Testing second-order perturbation theory for a sextic potential in four dimensions

(a) A particle in four dimensions has H = −∇² + V with V = r⁶/8 + r⁴/2 + 4r² (ħ²/2m = 1). E₀ is its lowest energy. Let C be the energy through second order in P = r⁶/8 + r⁴/2. First order is too high and the second-order term is negative, which suggests E₀ ≥ C. Prove or refute this.
(b) E₀ is its lowest energy with angular momentum ℓ = 3. The rest is as in (a).

Bounds are rounded outwards (lower ones down, upper ones up), and in the proof C is rounded towards E₀. Gaps and percentages come from the rounded numbers as printed.

(a) The ground state has no node, so work among radial states. Here ∇²ψ = ψ″ + 3ψ′/r, with weight r³.

Without P the state is φ = e^(−r²), at energy 8. Averaging over the normalized φ², ⟨rⁿ⁺²⟩/⟨rⁿ⟩ = (n + 4)/4, so ⟨r²⟩ = 1, ⟨r⁴⟩ = 3/2, ⟨r⁶⟩ = 3, ⟨r⁸⟩ = 15/2, ⟨r¹⁰⟩ = 45/2 and ⟨r¹²⟩ = 315/4. Then the first order is ⟨r⁶/8 + r⁴/2⟩ = 3/8 + 3/4 = 9/8. The correction gφ solves −∇²g + 4rg′ = −r⁶/8 − r⁴/2 + 9/8, and matching powers gives g = −r⁶/192 − 3r⁴/64 − 9r²/64. The second order is
  ⟨g(P − 9/8)⟩ = ⟨−r¹²/1536 − 13r¹⁰/1536 − 21r⁸/512 − 33r⁶/512 + 27r⁴/512 + 81r²/512⟩ = −105/2048 − 195/1024 − 315/1024 − 99/512 + 81/1024 + 81/512 = −1035/2048
so C = 8 + 9/8 − 1035/2048 = 17653/2048 < 8.6197.

For real W(r), integrating ‖ψ′ + Wψ‖² by parts gives H = A†A + U, with A = d/dr + W and U = V + div W − W², where div W = W′ + 3W/r (it is enough to treat ψ that vanish near r = 0). As A†A ≥ 0, E₀ ≥ inf U, and a number lies under U if the difference can be written with no negative term. With W = br³ + ar, U = (1/8 − b²)r⁶ + (1/2 − 2ab)r⁴ + (−a² + 6b + 4)r² + 4a, and inf U is largest near a = 2.20 and b = 0.168. For W = 3r³/20 + 11r/5,
  div W = 9r²/10 + 44/5 and W² = 9r⁶/400 + 33r⁴/50 + 121r²/25
  U = 41r⁶/400 − 4r⁴/25 + 3r²/50 + 44/5
  U − 4399/500 = 41r⁶/400 − 4r⁴/25 + 3r²/50 + 1/500 = (r² − 4/5)²(41r²/400 + 1/500) + (1/500)(r² − 3/5)² ≥ 0
so E₀ ≥ 4399/500 = 8.798. That exceeds C, so the claim is true here.

Upper bound. The mean energy of any trial state is at least E₀. The state ψ = e^(−ar²/2) has ⟨rⁿ⁺²⟩/⟨rⁿ⟩ = (n + 4)/(2a), and kinetic energy 2a. So ⟨H⟩ = 2a + 3/a³ + 3/a² + 8/a, which has a minimum near a = 2.45, and a = 5/2 gives E₀ ≤ 5 + 24/125 + 12/25 + 16/5 = 1109/125 = 8.872.

A more flexible state does better. Take ψ = (1 + 5r²/12)φ with φ = e^(−3r²/2), so that ψ′/φ = −5r³/4 − 13r/6. Averaging over the normalized φ², ⟨rⁿ⁺²⟩/⟨rⁿ⟩ = (n + 4)/6, so ⟨r²⟩ = 2/3, ⟨r⁴⟩ = 2/3, ⟨r⁶⟩ = 8/9, ⟨r⁸⟩ = 40/27 and ⟨r¹⁰⟩ = 80/27. Then
  norm = ⟨25r⁴/144 + 5r²/6 + 1⟩ = 25/216 + 5/9 + 1 = 361/216
  kinetic = ⟨25r⁶/16 + 65r⁴/12 + 169r²/36⟩ = 25/18 + 65/18 + 169/54 = 439/54
  potential = ⟨25r¹⁰/1152 + 55r⁸/288 + 89r⁶/72 + 23r⁴/6 + 4r²⟩ = 125/1944 + 275/972 + 89/81 + 23/9 + 8/3 = 4321/648
and E₀ ≤ (439/54 + 4321/648)/(361/216) = 9589/1083 < 8.8542.

So 8.7980 ≤ E₀ ≤ 8.8542, a gap of 0.63% of the zero-point energy. Numerically (uncertified) E₀ ≈ 8.85181. On the same scale the lower bound misses it by 0.61%, and the upper bounds 8.8720 and 8.8542 by 0.23% and 0.027%. C ≈ 8.61963 lies below the numerical E₀ by 2.6% of that scale.

(b) Writing ψ = r³Yf(r), with Y a spherical harmonic, makes f a radial function in 10 dimensions, with ∇²f = f″ + 9f′/r and weight r⁹.

Without P the state is φ = e^(−r²), at energy 20. Averaging over the normalized φ², ⟨rⁿ⁺²⟩/⟨rⁿ⟩ = (n + 10)/4, so ⟨r²⟩ = 5/2, ⟨r⁴⟩ = 15/2, ⟨r⁶⟩ = 105/4, ⟨r⁸⟩ = 105, ⟨r¹⁰⟩ = 945/2 and ⟨r¹²⟩ = 4725/2. Then the first order is ⟨r⁶/8 + r⁴/2⟩ = 105/32 + 15/4 = 225/32. The correction gφ solves −∇²g + 4rg′ = −r⁶/8 − r⁴/2 + 225/32, and matching powers gives g = −r⁶/192 − 15r⁴/256 − 45r²/128. The second order is
  ⟨g(P − 225/32)⟩ = ⟨−r¹²/1536 − 61r¹⁰/6144 − 75r⁸/1024 − 285r⁶/2048 + 3375r⁴/8192 + 10125r²/4096⟩ = −1575/1024 − 19215/4096 − 7875/1024 − 29925/8192 + 50625/16384 + 50625/8192 = −136035/16384
so C = 20 + 225/32 − 136035/16384 < 18.729.

For real W(r), integrating ‖f′ + Wf‖² by parts gives H = A†A + U, with A = d/dr + W and U = V + div W − W², where div W = W′ + 9W/r (it is enough to treat f that vanish near r = 0). With W = ar, U = r⁶/8 + r⁴/2 + (4 − a²)r² + 10a, and inf U is largest near a = 2.68. For W = 5r/2,
  div W = 25 and W² = 25r²/4
  U = r⁶/8 + r⁴/2 − 9r²/4 + 25
  U − 185/8 = r⁶/8 + r⁴/2 − 9r²/4 + 15/8 = (r² − 3/2)²(r²/8 + 53/64) + (3/64)(r² − 1/2)² ≥ 0
so E₀ ≥ 185/8 = 23.125. That exceeds C, so the claim is true here.

Upper bound. The state f = e^(−ar²/2) has ⟨rⁿ⁺²⟩/⟨rⁿ⟩ = (n + 10)/(2a), and kinetic energy 5a. So ⟨H⟩ = 5a + 105/(4a³) + 15/a² + 20/a, which has a minimum near a = 2.84, and a = 11/4 gives E₀ ≤ 55/4 + 1680/1331 + 240/121 + 80/11 = 129205/5324 < 24.269.

A more flexible state does better. Take f = (1 + 7r²/6)φ with φ = e^(−7r²/4), so that f′/φ = −49r³/12 − 7r/6. Averaging over the normalized φ², ⟨rⁿ⁺²⟩/⟨rⁿ⟩ = (n + 10)/7, so ⟨r²⟩ = 10/7, ⟨r⁴⟩ = 120/49, ⟨r⁶⟩ = 240/49, ⟨r⁸⟩ = 3840/343 and ⟨r¹⁰⟩ = 69120/2401. Then
  norm = ⟨49r⁴/36 + 7r²/3 + 1⟩ = 10/3 + 10/3 + 1 = 23/3
  kinetic = ⟨2401r⁶/144 + 343r⁴/36 + 49r²/36⟩ = 245/3 + 70/3 + 35/18 = 1925/18
  potential = ⟨49r¹⁰/288 + 35r⁸/36 + 485r⁶/72 + 59r⁴/6 + 4r²⟩ = 240/49 + 1600/147 + 4850/147 + 1180/49 + 40/7 = 550/7
and E₀ ≤ (1925/18 + 550/7)/(23/3) = 23375/966 < 24.198.

So 23.125 ≤ E₀ ≤ 24.198, a gap of 4.4% of the height above the bottom of the well. Numerically (uncertified) E₀ ≈ 24.1831. On the same scale the lower bound misses it by 4.4%, and the upper bounds 24.269 and 24.198 by 0.36% and 0.062%. C ≈ 18.7283 lies below the numerical E₀ by 23% of that scale.